Diamagnetism and the Landau bound combined

(a) A particle in the plane has H = Π² + V, where Π = p − A and ħ = 2m = 1. The field curl A is B = r² + 2, and V = r⁶/2. Enclose its lowest energy E₀ over all angular momenta.
(b) As in (a), with V = r⁶.
(c) As in (a), with V = 2r⁶.

Bounds are rounded outwards (lower ones down, upper ones up). Gaps and percentages come from the rounded numbers as printed.

(a) As [Π₁, Π₂] = iB, Π² − B is a square. By the diamagnetic inequality also Π² ≥ div W − W² for any radial field W, with div W = W′ + W/r. Mixing them in shares θ and 1 − θ gives H ≥ U = V + θB + (1 − θ)(div W − W²).

θ = 1 has U = r⁶/2 + r² + 2, and so E₀ ≥ 2.

θ = 0 with W = r³/2 + r has
  U = r⁶/2 + (−r⁶/4 − r⁴ + r² + 2) = r⁶/4 − r⁴ + r² + 2
  U − 2 = r⁶/4 − r⁴ + r² = (1/4)r²(r² − 2)² ≥ 0
so E₀ ≥ 2.

θ = 2/3 with W = 3r³/4 + 7r/4 has
  U = r⁶/2 + (2/3)(r² + 2) + (1/3)(−9r⁶/16 − 21r⁴/8 − r²/16 + 7/2) = 5r⁶/16 − 7r⁴/8 + 31r²/48 + 5/2
  U − 5/2 = 5r⁶/16 − 7r⁴/8 + 31r²/48 = (5/16)r²(r² − 7/5)² + r²/30 ≥ 0
so E₀ ≥ 5/2 = 2.5.

Upper bound. Take A azimuthal, of size r³/4 + r. Radial states see the potential 9r⁶/16 + r⁴/2 + r². Take ψ = (1 + r²)φ with φ = e^(−3r²/2), so that ψ′/φ = −3r³ − r. Averaging over the normalized φ², ⟨rⁿ⁺²⟩/⟨rⁿ⟩ = (n + 2)/6, so ⟨r²⟩ = 1/3, ⟨r⁴⟩ = 2/9, ⟨r⁶⟩ = 2/9, ⟨r⁸⟩ = 8/27 and ⟨r¹⁰⟩ = 40/81. Then
  norm = ⟨r⁴ + 2r² + 1⟩ = 2/9 + 2/3 + 1 = 17/9
  kinetic = ⟨9r⁶ + 6r⁴ + r²⟩ = 2 + 4/3 + 1/3 = 11/3
  potential = ⟨9r¹⁰/16 + 13r⁸/8 + 41r⁶/16 + 5r⁴/2 + r²⟩ = 5/18 + 13/27 + 41/72 + 5/9 + 1/3 = 479/216
and E₀ ≤ (11/3 + 479/216)/(17/9) = 1271/408 < 3.116.

So 2.500 ≤ E₀ ≤ 3.116, a gap of 22% of ⟨Π²⟩ (2.79). Numerically (uncertified) E₀ ≈ 3.0997. On the same scale the lower bounds 2.000, 2.000 and 2.500 miss it by 39%, 39% and 21%, and the upper by 0.58%.

(b) θ = 1 has U = r⁶ + r² + 2, and so E₀ ≥ 2.

θ = 0 with W = r³/2 + 5r/4 has
  U = r⁶ + (−r⁶/4 − 5r⁴/4 + 7r²/16 + 5/2) = 3r⁶/4 − 5r⁴/4 + 7r²/16 + 5/2
  U − 12/5 = 3r⁶/4 − 5r⁴/4 + 7r²/16 + 1/10 = (3/4)r²(r² − 1)² + (1/4)(r² − 5/8)² + 3/1280 ≥ 0
so E₀ ≥ 12/5 = 2.4.

θ = 1/2 with W = 2r³/3 + 5r/3 has
  U = r⁶ + (1/2)(r² + 2) + (1/2)(−4r⁶/9 − 20r⁴/9 − r²/9 + 10/3) = 7r⁶/9 − 10r⁴/9 + 4r²/9 + 8/3
  U − 8/3 = 7r⁶/9 − 10r⁴/9 + 4r²/9 = (7/9)r²(r² − 5/7)² + r²/21 ≥ 0
so E₀ ≥ 8/3 > 2.666.

Upper bound. Take A azimuthal, of size r³/4 + r. Radial states see the potential 17r⁶/16 + r⁴/2 + r². Take ψ = (1 + r²)φ with φ = e^(−5r²/3), so that ψ′/φ = −10r³/3 − 4r/3. Averaging over the normalized φ², ⟨rⁿ⁺²⟩/⟨rⁿ⟩ = 3(n + 2)/20, so ⟨r²⟩ = 3/10, ⟨r⁴⟩ = 9/50, ⟨r⁶⟩ = 81/500, ⟨r⁸⟩ = 243/1250 and ⟨r¹⁰⟩ = 729/2500. Then
  norm = ⟨r⁴ + 2r² + 1⟩ = 9/50 + 3/5 + 1 = 89/50
  kinetic = ⟨100r⁶/9 + 80r⁴/9 + 16r²/9⟩ = 9/5 + 8/5 + 8/15 = 59/15
  potential = ⟨17r¹⁰/16 + 21r⁸/8 + 49r⁶/16 + 5r⁴/2 + r²⟩ = 12393/40000 + 5103/10000 + 3969/8000 + 9/20 + 3/10 = 1653/800
and E₀ ≤ (59/15 + 1653/800)/(89/50) = 14399/4272 < 3.371.

So 2.666 ≤ E₀ ≤ 3.371, a gap of 24% of ⟨Π²⟩ (2.92). Numerically (uncertified) E₀ ≈ 3.3562. On the same scale the lower bounds 2.000, 2.400 and 2.666 miss it by 46%, 33% and 24%, and the upper by 0.51%.

(c) θ = 1 has U = 2r⁶ + r² + 2, and so E₀ ≥ 2.

θ = 0 with W = 3r³/4 + 3r/2 has
  U = 2r⁶ + (−9r⁶/16 − 9r⁴/4 + 3r²/4 + 3) = 23r⁶/16 − 9r⁴/4 + 3r²/4 + 3
  U − 17/6 = 23r⁶/16 − 9r⁴/4 + 3r²/4 + 1/6 = (23/16)r²(r² − 4/5)² + (1/20)(r² − 17/10)² + 133/6000 ≥ 0
so E₀ ≥ 17/6 > 2.833.

θ = 1/4 with W = r³ + 5r/3 has
  U = 2r⁶ + (1/4)(r² + 2) + (3/4)(−r⁶ − 10r⁴/3 + 11r²/9 + 10/3) = 5r⁶/4 − 5r⁴/2 + 7r²/6 + 3
  U − 23/8 = 5r⁶/4 − 5r⁴/2 + 7r²/6 + 1/8 = (5/4)r²(r² − 11/10)² + (1/4)(r² − 83/120)² + 311/57600 ≥ 0
so E₀ ≥ 23/8 = 2.875.

Upper bound. Take A azimuthal, of size r³/4 + r. Radial states see the potential 33r⁶/16 + r⁴/2 + r². Take ψ = (1 + 4r²/3)φ with φ = e^(−2r²), so that ψ′/φ = −16r³/3 − 4r/3. Averaging over the normalized φ², ⟨rⁿ⁺²⟩/⟨rⁿ⟩ = (n + 2)/8, so ⟨r²⟩ = 1/4, ⟨r⁴⟩ = 1/8, ⟨r⁶⟩ = 3/32, ⟨r⁸⟩ = 3/32 and ⟨r¹⁰⟩ = 15/128. Then
  norm = ⟨16r⁴/9 + 8r²/3 + 1⟩ = 2/9 + 2/3 + 1 = 17/9
  kinetic = ⟨256r⁶/9 + 128r⁴/9 + 16r²/9⟩ = 8/3 + 16/9 + 4/9 = 44/9
  potential = ⟨11r¹⁰/3 + 115r⁸/18 + 745r⁶/144 + 19r⁴/6 + r²⟩ = 55/128 + 115/192 + 745/1536 + 19/48 + 1/4 = 3317/1536
and E₀ ≤ (44/9 + 3317/1536)/(17/9) = 32479/8704 < 3.732.

So 2.875 ≤ E₀ ≤ 3.732, a gap of 27% of ⟨Π²⟩ (3.12). Numerically (uncertified) E₀ ≈ 3.7136. On the same scale the lower bounds 2.000, 2.833 and 2.875 miss it by 55%, 28% and 27%, and the upper by 0.59%.